Raising a lower bound with cutting planes, one fixed square at a time: 5 electrons in 4 orbitals of the aminomethyl radical with its H3–C–N–H5 dihedral at 30°

The aminomethyl radical (CH₄N, SMILES [CH2]N), turned about its C–N bond so that the dihedral H3–C–N–H5 is 30° (from 41°). Bond lengths in Å: C–N 1.39. We keep 5 electrons in 4 localized ROHF/def2-SVP orbitals of the doublet, and freeze the other 12. Filled in the mean field: 1 = σ(C–N), 2 = π(C–N). Half filled: 3 = π*(C–N). Empty: 4 = σ*(C–N).

Let a_p and b_p remove an up and a down electron from orbital p, and E_pq = a_p†a_q + b_p†b_q. Then H = Σ h_pq E_pq + ½ Σ (pq|rs) (E_pq E_rs − δ_qr E_ps) is defined by these rounded integrals, with h_pq = h_qp and (pq|rs) = (qp|rs) = (rs|pq). Any others are set to zero. That can drop small repulsion integrals, apart from their mean field, which we add to h. With that and the rounding, this H is only a model of the active space. Energies are in millihartree.
h11 = −3161, h22 = −2462, h33 = −1861, h44 = −1970, h12 = −11, h13 = 25, h14 = 202, h23 = 79, h24 = −42, h34 = −39
(11|11) = 781, (11|22) = 556, (11|33) = 448, (11|44) = 687, (22|22) = 602, (22|33) = 372, (22|44) = 516, (33|33) = 511, (33|44) = 477, (44|44) = 673
(12|12) = 64, (13|13) = 17, (14|14) = 158, (23|23) = 72, (24|24) = 33, (34|34) = 31
(11|12) = 14, (11|13) = −17, (11|14) = −65, (11|23) = −24, (11|24) = 24, (11|34) = 7, (22|12) = −29, (22|13) = 10, (22|14) = −101, (22|23) = −92, (22|24) = −6, (22|34) = 21, (33|12) = 26, (33|13) = 2, (33|14) = 61, (33|23) = 62, (33|24) = 26, (44|12) = 25, (44|13) = −14, (44|14) = −23, (44|23) = −5, (44|24) = 18, (44|34) = 6
(12|14) = 27, (12|23) = 30, (12|24) = −12, (12|34) = 23, (13|14) = −3, (13|24) = 11, (13|34) = 16, (14|23) = 72, (14|24) = 25, (14|34) = −15, (23|24) = 20, (23|34) = −2, (24|34) = −2

E₀ is the lowest energy of this finite-basis H for 5 electrons with total spin 1/2. ⟨H⟩ is linear in the moments γ_pq = ⟨E_pq⟩ and Γ(pq|rs) = ⟨E_pq E_rs⟩ − δ_qr γ_ps, the spin-free one- and two-electron reduced density matrices (RDMs). As H is real, we can take the state to be real, with γ_pq = γ_qp and Γ(pq|rs) = Γ(rs|pq) = Γ(qp|sr). Minimizing ⟨H⟩ over all values of the moments that meet a chosen set of necessary conditions is a semidefinite program, and gives a lower bound (the variational 2-RDM method, or bootstrap).

Our operators are the excitations E_pq, the triplet excitations M_pq = √6 b_p†a_q, the singlet pairs S_pq = b_q a_p + b_p a_q, the triplet pairs T_pq = √6 a_q a_p, the hole pairs S† and T†, and c_p = √2 a_p and c†. The square roots only clear fractions. Averaging a state over all directions of its spin leaves γ and Γ unchanged, so we always do so, for trial states too. Then γ and Γ determine the averages of our operators' products, through ⟨a_p†a_q⟩ = γ_pq/2, ⟨a_p†b_r†b_s a_q⟩ = [2Γ(pq|rs) + Γ(ps|rq)]/6 and ⟨a_p†a_r†a_s a_q⟩ = [Γ(pq|rs) − Γ(ps|rq)]/6, and the same with a and b exchanged.

The N-representability conditions that we impose are:
- Sum rules, two for the number of electrons and one for the total spin: Σ γ_pp = 5, Σ_r Γ(pq|rr) = 4γ_pq and Σ Γ(pq|qp) = −4.
- The square O†O has ⟨O†O⟩ ≥ 0 for every real combination O of the operators in a chosen basis, so that their moment matrix ⟨A†B⟩ is positive semidefinite. It has a block for each type of operator, and the constant 1 counts as type E. Complete blocks give the P (S, T), Q (S†, T†) and G (E, M) conditions.

For a cubic operator O, the three-body terms cancel in the anticommutator {O†, O} = O†O + OO†, which we take as its square. So ⟨{O†, O}⟩ ≥ 0 is one more condition on the same moments (Erdahl). Cubic operators in the basis get blocks of their own, with entries ⟨{A†, B}⟩. The blocks Ec and Ma hold the products E_pq c_r (spin 1/2) and M_pq a_r (spin 3/2), and if complete they give the T2 condition. Sc and Ta hold S_pq c_r (spin 1/2) and T_pq a_r (spin 3/2), and give T1. Not all are independent, as S_pq c_r + S_qr c_p + S_rp c_q = 0.

This H is small enough to diagonalize, so we do that first. To make a trial state, we take the main kets of the exact lowest state, and optimize and round their amplitudes. This trial state, which we don't normalize, gives an upper bound. In its kets, pq creates the singlet pair a_p†b_q† + a_q†b_p†, pp creates a_p†b_p†, and a lone p creates a_p†.
ψ = 500|11 22 3⟩ − 34|22 44 3⟩ + 18|14 33 2⟩ − 14|11 33 2⟩ − 10|11 44 3⟩ + 9|11 33 4⟩ − 8|13 22 4⟩ + 7|12 44 3⟩ − 5|12 33 4⟩ − 5|22 44 1⟩ − 4|14 22 3⟩ + 2|22 33 1⟩ − 2|33 44 2⟩
Its energy is U ≈ −8095.685, and its correlation energy, counted from its first ket, is 18.7. The orbitals hold 1.99, 1.99, 1.00 and 0.02 electrons. By the gap we mean U minus the lower bound, and by a gain or loss a rise or fall of the lower bound. We also use E₀ to judge our progress and decide when to stop.

We start with every linear and quadratic operator in the basis. The bound is then −8096.790.

Instead of enlarging the basis, we now add cutting planes: single conditions ⟨{O†, O}⟩ ≥ 0, in which O has up to 5 terms with fixed coefficients. The most violated cut on a few operators is the lowest eigenvector of their moment matrix at the minimizer. We also try 1 − θ times that matrix plus θ times the trial state's, which favours an O that nearly annihilates ψ. The eigenvectors are scaled and rounded to integers.

If the square averages to −v at the minimizer and to s in ψ, then moving the minimizer a fraction v/(v + s) of the way to ψ satisfies the cut. So its gain has the ceiling gap × v/(v + s). At each step we search the cubic operators for small sets that give a violated cut, and shortlist up to ten by cheap estimates that use ψ. We make their cuts for θ = 0, 0.5, 0.8 and 0.95, and discard any that the minimizer satisfies. We try the rest by solving again, and keep the best. Those that we show or work through are picked afterwards: the winner, and a random sample that favours cuts from the same set. Choices are made before rounding, and ties or very near ties are broken arbitrarily. Gains, losses and computed bounds follow from the rounded gaps, so a very small gain or loss shows as zero. Moments, matrix entries, weights and other diagnostics are each rounded from unrounded values, so they can disagree in the last digits, or show as zero when small. Numbers are computed in floating point unless they are called proved. Proved bounds are rounded outwards, and the windows between them come from the printed numbers, as do percentages. By the minimizer we mean the optimal moments, taken near their analytic centre if they aren't unique.

The dual solution is a certificate: it writes ⟨H⟩ as the bound plus nonnegative terms, such as weighted squares. A term's slack is its value in ψ, so the slacks add up to the gap and show where the bound, or ψ, falls short. In a tight certificate, an operator's square can therefore have a large weight only if the operator nearly annihilates ψ. A certificate's split into squares isn't unique, so squares that we quote in different places can come from different splits.

Step 1. The gap is 1.105. We try 22 cuts, and show 9.
Slack in each block or other part of the certificate, leaving out any that rounds to zero: E 0.36, M 0.32, S 0.06, S† 0.22, T† 0.15.
The minimizer has Γ(13|34) = −0.053 (−0.023 in ψ; coefficient 32 in ⟨H⟩, counting every term with this moment). For A = E31c4, B = E34c1, C = E31c1 and D = E34c4,
⟨{A†, A}⟩ = 2γ33 + Γ(11|44) + 2Γ(13|31) − Γ(33|44) = −0.001
⟨{A†, B}⟩ = −γ33 − Γ(13|31) + Γ(14|41) − Γ(34|43) = 0.0029, ⟨{B†, B}⟩ = 2γ33 − Γ(11|33) + Γ(11|44) + 2Γ(34|43) = 0.007
⟨{A†, C}⟩ = Γ(11|14) − Γ(13|34) − Γ(14|33) = 0.055, ⟨{B†, C}⟩ = Γ(11|14) + Γ(13|34) = −0.05, ⟨{C†, C}⟩ = γ33 + Γ(11|11) − Γ(11|33) = 0.99
⟨{A†, D}⟩ = Γ(13|34) + Γ(14|44) = −0.053, ⟨{B†, D}⟩ = −Γ(13|34) − Γ(14|33) + Γ(14|44) = 0.056, ⟨{C†, D}⟩ = Γ(14|14) = −0.14, ⟨{D†, D}⟩ = γ33 − Γ(33|44) + Γ(44|44) = 1.00
In ψ, these entries are 0.006; 0.0013, 0.006; 0.026, −0.025, 0.99; −0.023, 0.028, −0.134, 1.00.
θ | O | ⟨{O†, O}⟩ | in ψ | ceiling | gain
0 | 11A − 7B − C + D | −1.8 | 1.3 | 0.64 | 0.245
0.5 | 14A − 9B − C + D | −3.0 | 1.3 | 0.77 | 0.329
0.8 | 16A − 13B − C + D | −4.2 | 1.3 | 0.84 | 0.379
0.95 | 18A − 17B − C + D | −5.3 | 1.6 | 0.85 | 0.361
0.95 | 14 E31c4 − 13 E34c1 − E31c1 | −1.9 | 1.3 | 0.66 | 0.166
0.5 | 40 M41a4 − M23a4 − M33a4 | −11 | 4.4 | 0.79 | 0.164
0 | 22 M41a4 − M33a4 | −2.9 | 2.2 | 0.63 | 0.129
0.5 | 27 S13c4 − 18 S34c1 + 11 S23c4 + S11c3 − S44c3 | −14 | 4.2 | 0.85 | 0.363
0 | 22 S13c4 − 13 S34c1 + S11c3 − S44c3 | −5.9 | 5.6 | 0.57 | 0.189
We keep the square of 16 E31c4 − 13 E34c1 − E31c1 + E34c4. Since E34c1 takes an electron from the nearly empty σ*(C–N), and its adjoint puts an electron into the nearly full σ(C–N), both nearly annihilate ψ, and its square averages to only 0.0060 there.

Step 2. The gap is 0.726. We try 22 cuts, and show 8.
Terms with most slack, taking at most one from each block: the square of E31c4 − 0.81 E34c1 − 0.06 E31c1 + 0.06 E34c4 with weight 38 has 0.20; the square of T14† + 0.13 T24† + 0.08 T23† + 0.04 T13† + … with weight 134 has 0.15; the square of E14 − 0.24 E22 + 0.22 E23 + 0.89 + … with weight 549 has 0.12.
The minimizer has Γ(34|34) = −0.0031 (−0.0001 in ψ; coefficient 31 in ⟨H⟩) and γ44 = 0.0165 (0.0151 in ψ). For A = S44c1, B = S23c4 and C = S33c1,
⟨{A†, A}⟩ = 8 − 4γ11 − 8γ44 + 4Γ(11|44) + 4Γ(44|44) = 0.00873
⟨{A†, B}⟩ = −2Γ(12|43) − 2Γ(13|42) = 0.00255, ⟨{B†, B}⟩ = 4 − 2γ22 − 2γ33 − 2γ44 + 2Γ(22|33) + Γ(22|44) + 2Γ(23|32) + Γ(33|44) = 0.01232
⟨{A†, C}⟩ = 4Γ(34|34) = −0.0124, ⟨{B†, C}⟩ = 2Γ(14|32) = 0.0120, ⟨{C†, C}⟩ = 8 − 4γ11 − 8γ33 + 4Γ(11|33) + 4Γ(33|33) = 0.0248
In ψ, these entries are 0.00518; 0.00325, 0.0134; −0.0003, 0.0115, 0.023.
θ | O | ⟨{O†, O}⟩ | in ψ | ceiling | gain
0 | 3A − 2B + 2C | −0.048 | 0.058 | 0.33 | 0.025
0.5 | 3B − 3A − 2C | −0.050 | 0.059 | 0.33 | 0.025
0.95 | 3A − 2B + C | −0.00035 | 0.036 | 0.007 | 0.000
0.5 | 15 E44c4 − 14 E33c4 + 12 E43c3 + 7 E11c4 − E32c1 | −1.5 | 1.7 | 0.34 | 0.036
0 | 15 S44c1 + 14 S33c1 − 12 S23c4 − S23c1 | −2.5 | 1.4 | 0.47 | 0.040
0.5 | 20 S44c1 − 15 S23c4 + 15 S33c1 + 4 S44c2 − S23c1 | −4.7 | 1.1 | 0.59 | 0.052
0.5 | 4 S44c1 − 3 S23c4 + 3 S33c1 + S33c4 + S44c2 | −0.19 | 0.054 | 0.57 | 0.050
0.5 | 5 S44c1 − 3 S23c4 + 3 S33c1 + S44c2 | −0.19 | 0.095 | 0.48 | 0.041
We keep the square of 20 S44c1 − 15 S23c4 + 15 S33c1 + 4 S44c2 − S23c1. Since S44c2 takes an electron from the nearly empty σ*(C–N), and its adjoint puts an electron into the nearly full π(C–N), both nearly annihilate ψ, and its square averages to only 0.042 there.

Step 3. The gap is 0.674. We try 16 cuts, and show 7.
Slack by part: E 0.17, M 0.08, S† 0.08, T† 0.15, cuts 0.19.
The minimizer has γ44 = 0.0164 (0.0151 in ψ). For A = S11c4, B = S12c4 and C = S22c4,
⟨{A†, A}⟩ = 8 − 8γ11 − 4γ44 + 4Γ(11|11) + 4Γ(11|44) = 0.00477
⟨{A†, B}⟩ = −4γ12 + 4Γ(11|12) + 2Γ(12|44) = −0.00583, ⟨{B†, B}⟩ = 4 − 2γ11 − 2γ22 − 2γ44 + 2Γ(11|22) + Γ(11|44) + 2Γ(12|21) + Γ(22|44) = 0.0097
⟨{A†, C}⟩ = 4Γ(12|12) = 0.01322, ⟨{B†, C}⟩ = −4γ12 + 4Γ(12|22) + 2Γ(12|44) = −0.00555, ⟨{C†, C}⟩ = 8 − 8γ22 − 4γ44 + 4Γ(22|22) + 4Γ(22|44) = 0.0412
In ψ, these entries are 0.00445; −0.0042, 0.0083; 0.01077, −0.0055, 0.0402.
θ | O | ⟨{O†, O}⟩ | in ψ | ceiling | gain
0 | 7A + 3B − 2C | −0.063 | 0.042 | 0.40 | 0.018
0.5 | 8A + 3B − 2C | −0.079 | 0.040 | 0.45 | 0.020
0.8 | 5A + 2B − C | −0.027 | 0.015 | 0.43 | 0.019
0.8 | 40 M41a4 + 8 M42a4 − 5 M32a4 − M23a4 − M33a4 | −4.1 | 2.6 | 0.41 | 0.012
0 | 4 S11c4 + 2 S12c4 − S13c4 − S22c4 − S23c4 | −0.034 | 0.014 | 0.48 | 0.027
0.95 | 3 S11c4 + 3 S12c4 − 3 S24c1 − 2 S13c4 − S23c4 | −0.046 | 0.011 | 0.54 | 0.022
0.8 | 9 S11c4 + 4 S12c4 − 2 S22c4 − S23c4 | −0.12 | 0.055 | 0.46 | 0.027
We keep the square of 4 S11c4 + 2 S12c4 − S13c4 − S22c4 − S23c4.

Step 4. The gap is 0.647. We try 18 cuts, and show 6.
The minimizer has Γ(22|44) = 0.0252 (0.0237 in ψ). For A = M21a4, B = M22a4 and C = M12a4,
⟨{A†, A}⟩ = 3γ22 − 2Γ(11|22) + Γ(11|44) − Γ(12|21) − Γ(14|41) − 2Γ(22|44) − Γ(24|42) = 0.00415
⟨{A†, B}⟩ = −3Γ(12|22) + Γ(12|44) − Γ(14|42) = −0.00677, ⟨{B†, B}⟩ = 3γ22 − 3Γ(22|22) − Γ(22|44) − 2Γ(24|42) = 0.0174
⟨{A†, C}⟩ = −3Γ(12|12) = −0.00923, ⟨{B†, C}⟩ = 3γ12 − 3Γ(12|22) − 2Γ(12|44) − Γ(14|42) = 0.00305, ⟨{C†, C}⟩ = 3γ11 − 2Γ(11|22) − 2Γ(11|44) − Γ(12|21) − Γ(14|41) + Γ(22|44) − Γ(24|42) = 0.0333
In ψ, these entries are 0.00414; −0.00445, 0.0161; −0.0081, 0.0032, 0.0318.
θ | O | ⟨{O†, O}⟩ | in ψ | ceiling | gain
0 | 8A + 3B + 2C | −0.028 | 0.10 | 0.142 | 0.005
0.5 | 4A + C + B | −0.0048 | 0.020 | 0.125 | 0.003
0.5 | 8 M21a4 + 3 M31a4 + 2 M12a4 + 2 M22a4 | −0.038 | 0.081 | 0.207 | 0.006
0 | 7 M21a4 + 4 M31a4 + 2 M12a4 + 2 M22a4 + M32a4 | −0.073 | 0.067 | 0.34 | 0.018
0 | 13 S11c4 − 4 S14c2 − 4 S22c4 − 2 S14c3 | −0.083 | 0.16 | 0.221 | 0.002
0.8 | 6 S24c1 + 5 S11c4 − 2 S22c4 − S14c3 − S24c3 | −0.025 | 0.017 | 0.39 | 0.003
We keep the square of 7 M21a4 + 4 M31a4 + 2 M12a4 + 2 M22a4 + M32a4.

Step 5. The gap is 0.629. We try 17 cuts, and show 8.
The minimizer has Γ(22|44) = 0.0246 (0.0237 in ψ). For A = M21a4, B = M11a3, C = M31a2 and D = M41a2,
⟨{A†, A}⟩ = 3γ22 − 2Γ(11|22) + Γ(11|44) − Γ(12|21) − Γ(14|41) − 2Γ(22|44) − Γ(24|42) = 0.00458
⟨{A†, B}⟩ = −2Γ(12|43) − Γ(13|42) = 0.00209, ⟨{B†, B}⟩ = 3γ11 − 3Γ(11|11) − Γ(11|33) − 2Γ(13|31) = 0.0125
⟨{A†, C}⟩ = −3Γ(23|24) = 0.0636, ⟨{B†, C}⟩ = −3Γ(13|23) = 0.001, ⟨{C†, C}⟩ = 3γ33 + Γ(11|22) − 2Γ(11|33) − Γ(12|21) − Γ(13|31) − 2Γ(22|33) − Γ(23|32) = 2.972
⟨{A†, D}⟩ = −3Γ(24|24) = 0.1433, ⟨{B†, D}⟩ = −Γ(13|24) − 2Γ(14|23) = 0.145, ⟨{C†, D}⟩ = 3γ34 − 2Γ(11|34) − Γ(13|41) − 2Γ(22|34) − Γ(23|42) = 0.02, ⟨{D†, D}⟩ = 3γ44 + Γ(11|22) − 2Γ(11|44) − Γ(12|21) − Γ(14|41) − 2Γ(22|44) − Γ(24|42) = 5.938
In ψ, these entries are 0.00414; 0.0027, 0.012; 0.0534, 0.000, 2.97; 0.1187, 0.137, 0.00, 5.94.
θ | O | ⟨{O†, O}⟩ | in ψ | ceiling | gain
0 | 40A + 6B − C − D | −0.57 | 1.9 | 0.145 | 0.006
0.5 | 40A + 3B − C − D | −0.54 | 1.7 | 0.152 | 0.007
0.8 | 40A + B − C − D | −0.39 | 1.7 | 0.117 | 0.004
0.95 | 40A − C − D | −0.27 | 1.8 | 0.082 | 0.002
0 | 36 M11a4 + 9 M22a4 + 6 M12a4 − M31a3 | −1.0 | 1.9 | 0.217 | 0.022
0.8 | 40 M11a4 + 9 M22a4 + 6 M12a4 − 5 M31a4 − M31a3 | −1.6 | 2.2 | 0.265 | 0.036
0.5 | 40 M41a4 + 8 M42a4 − 6 M32a4 − M23a4 − M33a4 | −2.0 | 2.6 | 0.273 | 0.005
0 | 11 S24c1 − 4 S12c4 − 3 S14c3 − 3 S24c3 − 2 S22c4 | −0.12 | 0.063 | 0.41 | 0.008
We keep the square of 40 M11a4 + 9 M22a4 + 6 M12a4 − 5 M31a4 − M31a3.

Step 6. The gap is 0.593. We try 19 cuts, and show 8.
The minimizer has γ44 = 0.0164 (0.0151 in ψ) and Γ(12|44) = −0.0067 (−0.0059 in ψ; coefficient 50 in ⟨H⟩). For A = S11c4, B = S12c4, C = S33c1 and D = S44c3,
⟨{A†, A}⟩ = 8 − 8γ11 − 4γ44 + 4Γ(11|11) + 4Γ(11|44) = 0.004721
⟨{A†, B}⟩ = −4γ12 + 4Γ(11|12) + 2Γ(12|44) = −0.005595, ⟨{B†, B}⟩ = 4 − 2γ11 − 2γ22 − 2γ44 + 2Γ(11|22) + Γ(11|44) + 2Γ(12|21) + Γ(22|44) = 0.009218
⟨{A†, C}⟩ = −4Γ(13|43) = −0.000214, ⟨{B†, C}⟩ = −2Γ(23|43) = 0.00087, ⟨{C†, C}⟩ = 8 − 4γ11 − 8γ33 + 4Γ(11|33) + 4Γ(33|33) = 0.0236
⟨{A†, D}⟩ = −4Γ(13|14) = 0.00056, ⟨{B†, D}⟩ = −2Γ(13|24) − 2Γ(14|23) = 0.118, ⟨{C†, D}⟩ = −4Γ(14|34) = −0.0529, ⟨{D†, D}⟩ = 8 − 4γ33 − 8γ44 + 4Γ(33|44) + 4Γ(44|44) = 3.981
In ψ, these entries are 0.00445; −0.00421, 0.008336; 0, 0.0005, 0.023; 0, 0.111, −0.04, 3.98.
θ | O | ⟨{O†, O}⟩ | in ψ | ceiling | gain
0 | 31A + 29B − 3C − D | −0.88 | 1.1 | 0.264 | 0.005
0.5 | 32A + 30B − 2C − D | −0.94 | 1.2 | 0.260 | 0.006
0.8 | 33A + 31B − 2C − D | −1.0 | 1.2 | 0.270 | 0.006
0.95 | 34A + 31B − 2C − D | −1.0 | 1.2 | 0.270 | 0.006
0.5 | 40 M11a4 + 8 M22a4 + 7 M12a4 + 4 M32a4 − M31a3 | −0.29 | 1.9 | 0.079 | 0.004
0.5 | 40 M21a4 + 15 M31a4 + 4 M32a4 − M31a2 − M41a2 | −0.45 | 1.4 | 0.144 | 0.004
0 | 7 S11c4 − 2 S14c2 − 2 S22c4 − S14c3 − S24c3 | −0.025 | 0.040 | 0.228 | 0.003
0.5 | 9 S11c4 − 5 S24c1 − 4 S14c2 − 2 S22c4 | −0.037 | 0.057 | 0.233 | 0.003
We keep the square of 33 S11c4 + 31 S12c4 − 2 S33c1 − S44c3.

Step 7. The gap is 0.587. We try 13 cuts, and show 6.
The minimizer has Γ(33|44) = 0.0202 (0.0188 in ψ) and Γ(11|23) = 0.0588 (0.0553 in ψ; coefficient −48 in ⟨H⟩). For A = M31a4, B = M11a2, C = M21a4, D = M32a4 and F = M13a4,
⟨{A†, A}⟩ = 3γ33 − 2Γ(11|33) + Γ(11|44) − Γ(13|31) − Γ(14|41) − 2Γ(33|44) − Γ(34|43) = 0.00149
⟨{A†, B}⟩ = −Γ(12|43) − 2Γ(13|42) = 0.00274, ⟨{B†, B}⟩ = 3γ11 − 3Γ(11|11) − Γ(11|22) − 2Γ(12|21) = 0.00928
⟨{A†, C}⟩ = 3γ23 − 2Γ(11|23) − Γ(12|31) − 2Γ(23|44) − Γ(24|43) = −0.00027, ⟨{B†, C}⟩ = −3Γ(12|42) = 0.0008, ⟨{C†, C}⟩ = 3γ22 − 2Γ(11|22) + Γ(11|44) − Γ(12|21) − Γ(14|41) − 2Γ(22|44) − Γ(24|42) = 0.0040
⟨{A†, D}⟩ = −2Γ(12|33) + Γ(12|44) − Γ(13|32) − Γ(14|42) = −0.00356, ⟨{B†, D}⟩ = Γ(11|34) + 2Γ(13|41) = −0.0022, ⟨{C†, D}⟩ = −3Γ(12|32) = −0.0016, ⟨{D†, D}⟩ = 3γ33 − 2Γ(22|33) + Γ(22|44) − Γ(23|32) − Γ(24|42) − 2Γ(33|44) − Γ(34|43) = 0.027
⟨{A†, F}⟩ = −3Γ(13|13) = −0.0001, ⟨{B†, F}⟩ = Γ(13|24) − Γ(14|23) = 0.1094, ⟨{C†, F}⟩ = −3Γ(12|13) = 0.0005, ⟨{D†, F}⟩ = −3Γ(13|23) = 0.001, ⟨{F†, F}⟩ = 3γ11 − 2Γ(11|33) − 2Γ(11|44) − Γ(13|31) − Γ(14|41) + Γ(33|44) − Γ(34|43) = 2.98
In ψ, these entries are 0.00241; 0.00214, 0.0092; −0.00047, 0.0002, 0.0041; −0.00346, −0.0018, −0.0007, 0.025; 0, 0.107, 0.000, 0.000, 2.98.
θ | O | ⟨{O†, O}⟩ | in ψ | ceiling | gain
0 | 40A − 19B + 7C + 4D + F | −0.23 | 2.3 | 0.053 | 0.000
0.5 | 40A − 19B + 8C + 4D + F | −0.24 | 2.3 | 0.055 | 0.000
0.8 | 40A − 18B + 8C + 5D + F | −0.13 | 2.3 | 0.031 | 0.000
0.5 | 31 S13c4 − 30 S34c1 + 18 S23c4 + S11c3 − S44c3 | −1.8 | 4.1 | 0.179 | 0.007
0.95 | 21 S44c1 − 20 S23c4 + 15 S33c1 + 6 S14c3 − S23c1 | −0.16 | 1.3 | 0.064 | 0.001
0 | 29 S44c1 − 20 S23c4 + 16 S33c1 + 6 S44c2 − S23c1 | −0.39 | 1.3 | 0.135 | 0.002
We keep the square of 31 S13c4 − 30 S34c1 + 18 S23c4 + S11c3 − S44c3.

Step 8. The gap is 0.580. We try 13 cuts, and show 7.
The minimizer has γ34 = −0.004 (0.001 in ψ; coefficient −78 in ⟨H⟩) and Γ(13|41) = 0.004 (−0.002 in ψ; coefficient −6 in ⟨H⟩). For A = M31a4, B = M41a4, C = M21a3, D = M33a4 and F = M23a4,
⟨{A†, A}⟩ = 3γ33 − 2Γ(11|33) + Γ(11|44) − Γ(13|31) − Γ(14|41) − 2Γ(33|44) − Γ(34|43) = 0.001094
⟨{A†, B}⟩ = 3γ34 − 2Γ(11|34) − Γ(13|41) − 3Γ(34|44) = −0.001353, ⟨{B†, B}⟩ = 3γ44 − Γ(11|44) − 2Γ(14|41) − 3Γ(44|44) = 0.004192
⟨{A†, C}⟩ = −3Γ(23|43) = 0.00114, ⟨{B†, C}⟩ = −Γ(23|44) − 2Γ(24|43) = 0.00227, ⟨{C†, C}⟩ = 3γ22 − 2Γ(11|22) + Γ(11|33) − Γ(12|21) − Γ(13|31) − 2Γ(22|33) − Γ(23|32) = 0.025
⟨{A†, D}⟩ = −3Γ(13|33) + Γ(13|44) − Γ(14|43) = 0.0093, ⟨{B†, D}⟩ = −2Γ(13|34) − Γ(14|33) = 0.0814, ⟨{C†, D}⟩ = Γ(12|34) + 2Γ(14|32) = 0.0082, ⟨{D†, D}⟩ = 3γ33 − 3Γ(33|33) − Γ(33|44) − 2Γ(34|43) = 2.986
⟨{A†, F}⟩ = −3Γ(13|23) = 0.00, ⟨{B†, F}⟩ = −2Γ(13|24) − Γ(14|23) = 0.03, ⟨{C†, F}⟩ = Γ(12|24) + Γ(13|34) + 2Γ(14|22) − Γ(14|33) = −0.03, ⟨{D†, F}⟩ = 3γ23 − 3Γ(23|33) − 2Γ(23|44) − Γ(24|43) = 0.00, ⟨{F†, F}⟩ = 3γ22 − 2Γ(22|33) − 2Γ(22|44) − Γ(23|32) − Γ(24|42) + Γ(33|44) − Γ(34|43) = 2.98
In ψ, these entries are 0.00241; −0.00082, 0.00308; 0.0008, 0.0015, 0.024; 0.0139, 0.0507, 0.008, 2.99; 0.00, 0.03, −0.02, 0.00, 2.98.
θ | O | ⟨{O†, O}⟩ | in ψ | ceiling | gain
0 | 40A + 36B − 5C − D | −0.90 | 3.5 | 0.119 | 0.001
0.5 | 40A + 40B − 5C − D | −0.80 | 3.7 | 0.103 | 0.000
0.8 | 40B + 36A − 4C − D | −0.56 | 3.4 | 0.082 | 0.000
0.95 | 40B + 33A − 4C − D | −0.37 | 3.2 | 0.060 | 0.000
0.95 | 40 M31a4 − 20 M11a2 + 6 M21a2 + M13a4 | −0.47 | 2.5 | 0.092 | 0.001
0.95 | 40 M31a4 + 28 M21a4 − 21 M11a2 + M13a4 − M41a2 | −0.24 | 4.0 | 0.033 | 0.000
0.5 | 32 S24c1 + 30 S34c1 − 29 S44c1 − 10 S24c3 − S11c3 | −2.5 | 3.4 | 0.246 | 0.003
We keep the square of 32 S24c1 + 30 S34c1 − 29 S44c1 − 10 S24c3 − S11c3.

Step 9. The gap is 0.577. We try 14 cuts, and show 6.
The minimizer has γ44 = 0.0165 (0.0151 in ψ) and γ13 = −0.0012 (−0.0032 in ψ; coefficient 50 in ⟨H⟩). For A = S11c4, B = S12c4, C = S34c1, D = S44c2 and F = S44c3,
⟨{A†, A}⟩ = 8 − 8γ11 − 4γ44 + 4Γ(11|11) + 4Γ(11|44) = 0.004952
⟨{A†, B}⟩ = −4γ12 + 4Γ(11|12) + 2Γ(12|44) = −0.005267, ⟨{B†, B}⟩ = 4 − 2γ11 − 2γ22 − 2γ44 + 2Γ(11|22) + Γ(11|44) + 2Γ(12|21) + Γ(22|44) = 0.00939
⟨{A†, C}⟩ = 2γ13 − 2Γ(11|13) − 2Γ(13|44) − 2Γ(14|43) = −0.00057, ⟨{B†, C}⟩ = γ23 − Γ(11|23) − Γ(12|31) − Γ(23|44) − Γ(24|43) = −0.00030, ⟨{C†, C}⟩ = 4 − 2γ11 − 2γ33 − 2γ44 + Γ(11|33) + Γ(11|44) + 2Γ(33|44) + 2Γ(34|43) = 0.0077
⟨{A†, D}⟩ = −4Γ(12|14) = 0.00065, ⟨{B†, D}⟩ = 2γ14 − 2Γ(12|24) − 2Γ(14|22) − 2Γ(14|44) = −0.0028, ⟨{C†, D}⟩ = 2Γ(12|34) = −0.00727, ⟨{D†, D}⟩ = 8 − 4γ22 − 8γ44 + 4Γ(22|44) + 4Γ(44|44) = 0.0446
⟨{A†, F}⟩ = −4Γ(13|14) = 0.0008, ⟨{B†, F}⟩ = −2Γ(13|24) − 2Γ(14|23) = 0.1191, ⟨{C†, F}⟩ = 2γ14 + 2Γ(13|34) − 2Γ(14|44) = −0.0763, ⟨{D†, F}⟩ = −4γ23 + 4Γ(23|44) = −0.122, ⟨{F†, F}⟩ = 8 − 4γ33 − 8γ44 + 4Γ(33|44) + 4Γ(44|44) = 3.98
In ψ, these entries are 0.00445; −0.004212, 0.008336; 0, −0.00034, 0.00644; −0.00028, −0.00266, −0.0072, 0.042; 0, 0.1110, −0.0501, −0.1114, 3.98.
θ | O | ⟨{O†, O}⟩ | in ψ | ceiling | gain
0 | 23A + 23B − 10C − 3D − F | −0.35 | 0.66 | 0.200 | 0.005
0.5 | 25A + 25B − 9C − 3D − F | −0.39 | 0.69 | 0.208 | 0.006
0.8 | 27A + 26B − 9C − 2D − F | −0.38 | 0.72 | 0.199 | 0.005
0.95 | 28A + 27B − 9C − 2D − F | −0.39 | 0.75 | 0.197 | 0.004
0.5 | 30 S11c4 + 29 S12c4 − 6 S34c1 − S44c3 | −0.11 | 1.0 | 0.057 | 0.001
0.8 | 15 S11c4 − 5 S14c2 − 4 S22c4 + 2 S34c1 + S34c2 | −0.059 | 0.10 | 0.214 | 0.002
We keep the square of 25 S11c4 + 25 S12c4 − 9 S34c1 − 3 S44c2 − S44c3.

With 9 cuts, the bound is −8096.256 and the gap is 0.571. We stop here, because our limited search finds no candidate that gains much, though a wider one might. These are the cuts' weights in the final certificate, and what each is now worth:
step | gain when added | weight now | loss if removed now
1 | 0.379 | 0.038 | 0.021
2 | 0.052 | 0.011 | 0.038
3 | 0.027 | 1.3 | 0.015
4 | 0.018 | 0.58 | 0.023
5 | 0.036 | 0.048 | 0.021
6 | 0.006 | 0 | 0.000
7 | 0.007 | 0.010 | 0.012
8 | 0.003 | 0.0023 | 0.004
9 | 0.006 | 0.018 | 0.006
Putting the cuts' terms into the basis instead (25 more operators), so that the solver can choose the coefficients, leaves a gap of 0.459.

For comparison, we can always take the most violated cut that we find, with θ = 0. To offset the factors √6, we divide the violations in blocks Ma and Ta by 1.5 before comparing them. That gives these cuts and gaps: 21 S13c4 − 13 S34c1 + 7 S23c4 + S11c3 − S44c3 → 0.826; 4 S44c1 − 2 S23c4 + 2 S33c1 + S44c2 → 0.777; 32 S13c4 − 22 S34c1 + 14 S23c4 + S11c3 − S44c3 → 0.694; 40 S44c1 + 8 S44c2 + S22c1 → 0.677; 40 S11c4 − 19 S14c2 − 11 S22c4 − S44c3 → 0.656; 40 M21a4 + 27 M31a4 + 11 M22a4 + 8 M32a4 − M41a2 → 0.623; 21 S44c1 − 15 S23c4 + 14 S33c1 + 4 S44c2 − S23c1 → 0.612; 10 S11c4 − 4 S14c2 − 3 S22c4 + 3 S34c1 + 2 S34c2 → 0.603; 28 S11c4 + 28 S12c4 − 17 S24c1 − 13 S34c1 − S44c3 → 0.593. After as many cuts, the search above had 0.571.

Completing every cubic block would leave a gap of 0.062.

The sum-of-squares certificate for the conditions that we chose, rounded to rational numbers and verified in exact arithmetic, proves E₀ ≥ −8096.257.

With the trial state, we have proved −8096.257 ≤ E₀ ≤ −8095.684, a window of 0.573, or 3.1% of ψ's correlation energy. Our earlier diagonalization gave E₀ ≈ −8095.708, so the lower bound is off by 0.549 and the upper by 0.024.